Casimir inequalities for the spin-½ Heisenberg J₁–J₃ chain

Each site n ∈ ℤ has a spin Sₙ of length ½ (ħ = 1), and

H = Σₙ [2 Sₙ·Sₙ₊₁ + 3 Sₙ·Sₙ₊₃].

Bound the ground-state energy per site, e, in exact rationals by adding angular momenta.

Bounds and percentage ranges are rounded outwards (lower ends down, upper ends up), but a fraction's decimal after ≈ is rounded to the nearest. The gap and percentages come from the printed bounds.

Averaged over n, let x = ⟨Sₙ·Sₙ₊₁⟩ and y = ⟨Sₙ·Sₙ₊₃⟩, so that e = 2x + 3y. A block here is two groups of spins, with one coupling inside each and one between them. The pairs in a group of total length A add up to [A(A + 1) − Σs(s + 1)]/2, and groups of lengths A ≥ B have a scalar product in [−B(A + 1), AB]. A block's lowest level is a linear inequality on the means, and a linear program combines these.

Single bonds give x ≥ −3/4 and y ≥ −3/4, so e ≥ −3/2 − 9/4 = −15/4 = −3.75.

Blocks of three spins:
- S₁·(S₂ + S₄) ≥ −½×(1 + 1), so x + y ≥ −1 (the last optimum had −3/2).
- S₄·(S₁ + S₇) ≥ −½×(1 + 1), so y ≥ −1/2 (was −3/4).
Then e = 2(x + y) + y ≥ −2 − 1/2 = −5/2 = −2.5. An optimal point is x = −1/2, y = −1/2.

Blocks of four spins:
- S₂·(S₁ + S₃ + S₅) ≥ −½×(3/2 + 1), so 2x + y ≥ −5/4 (was −3/2).
- S₄·(S₁ + S₃ + S₇) ≥ −½×(3/2 + 1), so x + 2y ≥ −5/4 (was −3/2).
Then e = (1/3)(2x + y) + (4/3)(x + 2y) ≥ −5/12 − 5/3 = −25/12 ≈ −2.0833. An optimal point is x = −5/12, y = −5/12.

Blocks of five spins:
- S₄·(S₁ + S₃ + S₅ + S₇) ≥ −½×(2 + 1), so x + y ≥ −3/4 (was −5/6).
Then e = (x + y) + (x + 2y) ≥ −3/4 − 5/4 = −2. An optimal point is x = −1/4, y = −1/2. Such blocks of six gain nothing in x and y alone.

All two-group blocks of up to six among seven consecutive spins, with 6 unknowns, stay at −2.

From above, take products of blocks in which two groups at full length are coupled to their least total spin. The projection theorem gives the moments, and a bond between blocks has their product. Periods of 1, 2, 3, 4 and 6 sites were searched.
- Single spins, repeated every two sites: point S₁ up and S₂ down. Then x = −1/4 and y = −1/4, so e ≤ −5/4 = −1.25.
- Pairs: nothing lower was found.
- Up to four spins: nothing lower was found.

Numerically, weighted clusters of 13 spins certify e ≥ −1.798 (7 s), and a matrix-product state of bond dimension 32 certifies e ≤ −1.732 (0.7 s). The gap between the rational bounds −2 and −5/4 is 0.750, about 43% of |e| ≈ 1.732. By the numerical bounds, the rational lower bound's own error is 26 to 36% of that gap.

The matrix-product state has x = −0.313 and y = −0.369 (uncertified). Its excess over −2 is the sum of each inequality's slack times its multiplier:

inequality | slack | multiplier | product
x + y ≥ −3/4 | 0.068 | 1 | 0.068
x + 2y ≥ −5/4 | 0.199 | 1 | 0.199

These products, from the rounded means, add up to 0.267.

With coupling J on the y bonds, e = 2x + Jy. Other blocks then matter too:
- S₂·(S₁ + S₃) ≥ −½×(1 + 1), so x ≥ −1/2.

J | optimal x, y | e ≥
0 to 2 | −1/2, −1/4 | −1 − (1/4)J
2 to 8 | −1/4, −1/2 | −1/2 − (1/2)J